Spectral gap of wires joined as a cube

The wires are AD, AE, BC, BH, CD, CG, DF, EF, EH, FG of length 1; AB, GH of length 2. The Hamiltonian is −d²/dx², with ψ continuous and outgoing slopes that add up to zero at each vertex, so λ₁ = 0. Bound the gap λ₂. Then enclose the next levels.

Bounds are rounded outwards (lower ones down, upper ones up). Percentages and ratios come from the printed bounds.

No single cut disconnects the graph, so rearrangement compares it with a ring of the same length 14: λ₂ ≥ π²/49 ≥ 0.201.

From above, take ψ linear on each wire, with A = 12, B = 3, C = −4, D = 3, E = 4, F = −3, G = −12, H = −3.

wire | ℓ | ∫ψ′² | ∫ψ | ∫ψ²
AB | 2 | 81/2 | 15 | 126
AD | 1 | 81 | 15/2 | 63
AE | 1 | 64 | 8 | 208/3
BC | 1 | 49 | −1/2 | 13/3
BH | 1 | 36 | 0 | 3
CD | 1 | 49 | −1/2 | 13/3
CG | 1 | 64 | −8 | 208/3
DF | 1 | 36 | 0 | 3
EF | 1 | 49 | 1/2 | 13/3
EH | 1 | 49 | 1/2 | 13/3
FG | 1 | 81 | −15/2 | 63
GH | 2 | 81/2 | −15 | 126
all | 14 | 639 | 0 | 540

Its mean is zero, so λ₂ ≤ 639/540 = 71/60 ≤ 1.184.

On all such functions, ∫ψ′² − 1.17∫ψ² has the diagonal (0.94, 0.94, 1.83, 1.83, 1.83, 1.83, 0.94, 0.94) and the off-diagonals −1.195 for ℓ = 1 and −0.89 for ℓ = 2. Of its pivots 0.940, 0.097, −12.8, 4.88, 1.63, 1.15, 0.058, 0.241, one is negative, so these functions' gap exceeds 1.17. The rest of a general ψ vanishes at the vertices, adds its energy without a cross term, and costs at least π²/4. By Cauchy–Schwarz, 1/λ₂ ≤ 1/1.17 + 4/π², so λ₂ ≥ 0.7936. Dividing the wires into equal elements, the same two arguments give:

length | nodes | lower | upper | width/upper | time
1 | 10 | 0.916 | 1.010 | 9.3% | 2 ms
1/2 | 24 | 0.930 | 0.954 | 2.5% | 2 ms
1/4 | 52 | 0.9340 | 0.9396 | 0.60% | 4 ms
1/8 | 108 | 0.9347 | 0.9362 | 0.16% | 10 ms

On a wire of length ℓ, a solution of energy k² is fixed by its end values, which allows an exact count. The number of levels below k² is Σ⌊kℓ/π⌋ plus the number of negative Gaussian pivots of the vertex matrix with diagonal Σ cot kℓ and off-diagonals −1/sin kℓ.

Here every kℓ is below π, so only the pivots count.

k | pivots, A to H | count
0.96695 | 1.00, −0.145, 12.2, 4.60, 2.02, 1.43, 0.091, 0.00082 | 1
0.96696 | 1.00, −0.145, 12.2, 4.60, 2.02, 1.43, 0.091, −0.00012 | 2

The count alone gives 0.934992 ≤ λ₂ ≤ 0.935012, and its lower bound is 4.7 times the first one.

The same count encloses the next levels, here beside Friedlander's lower bound (nπ/28)² and the levels ((n − 1)π/14)² of an interval, which are no bound in general.

n | Friedlander | interval | lower | upper
3 | 0.113 | 0.201 | 1.091 | 1.092
4 | 0.201 | 0.453 | 1.327 | 1.328
5 | 0.314 | 0.806 | 2.227 | 2.229
6 | 0.453 | 1.26 | 2.601 | 2.603
7 | 0.616 | 1.81 | 3.252 | 3.253
8 | 0.805 | 2.47 | 5.394 | 5.395
9 | 1.01 | 3.22 | 5.689 | 5.691
10 | 1.25 | 4.08 | 6.909 | 6.911
11 | 1.52 | 5.04 | 9.869 | 9.870
12 | 1.81 | 6.09 | 9.869 | 9.870